Choosing moments to bound the energy of benzothiophene in the Hubbard model

The molecule is C₈H₆S, with the SMILES c1ccc2sccc2c1. Its nine heavy atoms, numbered in that order, have one π orbital each, and the 10 bonds are 1–2–…–9, 1–9 and 4–8. The Hamiltonian is H = −t Σ hᵢⱼ + Σ εᵢnᵢ + U Σ nᵢ↑nᵢ↓, where hᵢⱼ = Σσ (c†ᵢσ cⱼσ + h.c.) hops along a bond. Here t = 1 and U = 4, so energies are in units of t. The site energy εᵢ is −3 on sulfur 5, and 0 elsewhere.

E₀ is the lowest energy of this finite lattice model with 10 π electrons. Which of 11 families of constraints raise a lower bound on it most cheaply?

Bounds are rounded outwards (lower ones down, upper ones up). Unless stated otherwise, gaps and percentages come from the printed numbers.

The Hückel levels are −3.648, −1.990, −1.367, −0.907, −0.625, 0.821, 1.104, 1.460 and 2.151, so 10 free electrons close a shell below a gap of 1.446, at a total of −17.07. With the interaction, the best determinant found, which breaks spin symmetry with |n↑ − n↓| up to 0.76, gives E₀ ≤ −6.419, and a Lanczos vector of spin 0 over 15,876 determinants gives E₀ ≤ −7.560. Their difference, 1.141, serves as the correlation energy.

A ground state makes the matrix ⟨A†B⟩ positive semidefinite for A, B in any list of operators, and has ⟨A†(Σnᵢ − 10)⟩ = 0, so the least ⟨H⟩ under these conditions is a lower bound. The first list has 1, cᵢσ, nᵢ, nᵢ↑nᵢ↓, cᵢ↑cᵢ↓, the spins Sᵢ and their adjoints. Averaging over spin rotations leaves 270 unknown moments, and the bound is −13.068. No state has the optimal moments found. They make atom 4 empty, single and double with probabilities p₀ = 0.000, p₁ = 1.000 and p₂ = 0.000, for which Cauchy–Schwarz limits √(⟨h₃₄⟩² + ⟨h₄₅⟩² + ⟨h₄₈⟩²) to √(8p₁)(√p₀ + √p₂) = 0.00, yet they have √(1.252² + 0.613² + 1.163²) = 1.82.

At atom 4 the equations of motion are
  [c₄↑, H] = −c₃↑ − c₅↑ − c₈↑ + 4n₄↓c₄↑,
  [n₄↓c₄↑, H] = 4n₄↓c₄↑ − (n₄↓c₃↑ − S⁻₄c₃↓ + c†₃↓c₄↑c₄↓) − (n₄↓c₅↑ − S⁻₄c₅↓ + c†₅↓c₄↑c₄↓) − (n₄↓c₈↑ − S⁻₄c₈↓ + c†₈↓c₄↑c₄↓).
They suggest some of these 11 candidates, each taken together with adjoints, spin-rotated images and i ↔ j:
- Hubbard operators: nᵢ↓cᵢ↑ on the 9 atoms
- hops: Σσ c†ᵢσ cⱼσ on the 10 bonds
- singlet pairs: cᵢ↑cⱼ↓ − cᵢ↓cⱼ↑ on the 10 bonds
- spin-dressed electrons: Sᶻᵢcⱼ↑ + S⁻ᵢcⱼ↓ on the 10 bonds
- charge-dressed electrons: nᵢcⱼ↑ on the 10 bonds
- electron triples: cᵢ↑cᵢ↓cⱼ↑ on the 10 bonds
- spin-dressed Hubbard operators: Sᶻᵢ(nⱼ↓ − ½)cⱼ↑ + S⁻ᵢ(nⱼ↑ − ½)cⱼ↓ on the 10 bonds
- distant spin dressings: Sᶻᵢcₖ↑ + S⁻ᵢcₖ↓ on the 13 pairs i, k two bonds apart
- distant hops: c†ᵢσ cₖσ′ on the 13 pairs i, k two bonds apart
- two-site density matrices: ρ ⪰ 0 on the 10 bonds
- three-site density matrices: ρ ⪰ 0 on the 13 connected triples

Each round tries every candidate left. The table gives the share of the remaining gap that it closes, and in brackets the moments that it adds. Of those that close at least 2% and a third of the round's largest share, the best per added moment is kept. A row ends when its family is kept, and too large means over 3500 moments. We stop after six rounds. Figures for sets whose bounds aren't printed use unrounded values.

candidate | round 1 | round 2 | round 3 | round 4 | round 5 | round 6
Hubbard operators | 87% (108) | 80% (78)
hops | 44% (250) | 31% (230) | 1% (230) | 0% (230) | 0% (230) | 1% (199)
singlet pairs | 47% (135) | 31% (115) | 1% (115) | <0.1% (115) | 0% (115) | 0% (115)
spin-dressed electrons | 0% (337) | 40% (307) | 54% (447)
charge-dressed electrons | 58% (337) | 35% (307) | 23% (447) | 10% (716) | 7% (998) | too large
electron triples | 0% (239) | 9% (219) | 0% (219) | 0% (206) | 0% (206) | 0% (206)
spin-dressed Hubbard operators | 0% (389) | 15% (359) | 31% (447) | 41% (651)
distant spin dressings | 0% (506) | 18% (506) | 20% (625) | 38% (977) | 45% (1348)
distant hops | 1% (556) | 18% (556) | 0% (530) | 9% (470) | 1% (470) | 1% (401)
two-site density matrices | 37% (30)
three-site density matrices | 77% (953) | 63% (923) | 27% (884) | 22% (741) | 17% (650) | 19% (546)

round | added | moments | largest block | seconds for the kept set | E₀ ≥ | gap/correlation energy
1 | two-site density matrices | 300 | 18 | 0.2 | −11.045 | 305%
2 | Hubbard operators | 378 | 18 | 0.3 | −8.260 | 61%
3 | spin-dressed electrons | 825 | 38 | 1.0 | −7.880 | 28%
4 | spin-dressed Hubbard operators | 1476 | 58 | 2.8 | −7.748 | 16%
5 | distant spin dressings | 2824 | 84 | 12 | −7.664 | 9.1%
6 | three-site density matrices | 3370 | 84 | 26 | −7.644 | 7.4%

The spin-dressed electrons work together with the two-site density matrices: they raise the bound by under 0.001 in round 1, but by 1.388 in round 2. Once the Hubbard operators are in, the gain from three-site density matrices falls from 2.211 to 0.187. Leaving one family out of the final set multiplies its gap by 1.00 (two-site density matrices), 3.9 (Hubbard operators), 2.2 (spin-dressed electrons), 2.2 (spin-dressed Hubbard operators), 1.86 (distant spin dressings) and 1.24 (three-site density matrices).

Here are some uncertified moments of the optima found, beside the trial state's. Some spin correlations are left out.

moment | round 1 | round 2 | round 6 | trial state
⟨n₁⟩ | 0.997 | 1.029 | 1.016 | 1.016
⟨n₂⟩ | 1.011 | 1.024 | 1.015 | 1.014
⟨n₃⟩ | 1.008 | 1.026 | 1.026 | 1.024
⟨n₄⟩ | 1.056 | 1.035 | 1.032 | 1.029
⟨n₅⟩ | 1.785 | 1.747 | 1.755 | 1.762
⟨n₁↑n₁↓⟩ | 0.067 | 0.116 | 0.120 | 0.122
⟨n₂↑n₂↓⟩ | 0.073 | 0.111 | 0.119 | 0.121
⟨n₃↑n₃↓⟩ | 0.071 | 0.107 | 0.126 | 0.127
⟨n₄↑n₄↓⟩ | 0.089 | 0.129 | 0.155 | 0.155
⟨n₅↑n₅↓⟩ | 0.785 | 0.751 | 0.761 | 0.768
⟨h₁₂⟩ | 1.356 | 1.057 | 1.001 | 0.991
⟨h₁₉⟩ | 1.309 | 1.105 | 1.125 | 1.136
⟨h₂₃⟩ | 1.329 | 1.090 | 1.113 | 1.130
⟨h₃₄⟩ | 1.185 | 0.991 | 0.982 | 0.959
⟨h₄₅⟩ | 0.722 | 0.751 | 0.733 | 0.721
⟨S₁·S₂⟩ | – | – | −0.297 | −0.282
⟨S₁·S₉⟩ | – | – | −0.368 | −0.366
⟨S₂·S₃⟩ | – | – | −0.360 | −0.360
⟨S₃·S₄⟩ | – | – | −0.267 | −0.244

The mean occupations per one-electron orbital, each rounded on its own, are:

level | round 1 | round 2 | round 6 | trial state
−3.648 | 1.996 | 1.986 | 1.968 | 1.966
−1.990 | 1.989 | 1.927 | 1.877 | 1.869
−1.367 | 1.986 | 1.827 | 1.821 | 1.813
−0.907 | 1.985 | 1.701 | 1.763 | 1.772
−0.625 | 1.975 | 1.612 | 1.711 | 1.738
0.821 | 0.016 | 0.388 | 0.301 | 0.277
1.104 | 0.015 | 0.279 | 0.238 | 0.230
1.460 | 0.021 | 0.179 | 0.190 | 0.197
2.151 | 0.016 | 0.100 | 0.132 | 0.138

With the multipliers checked in interval arithmetic, the families kept give −7.644 ≤ E₀ ≤ −7.560.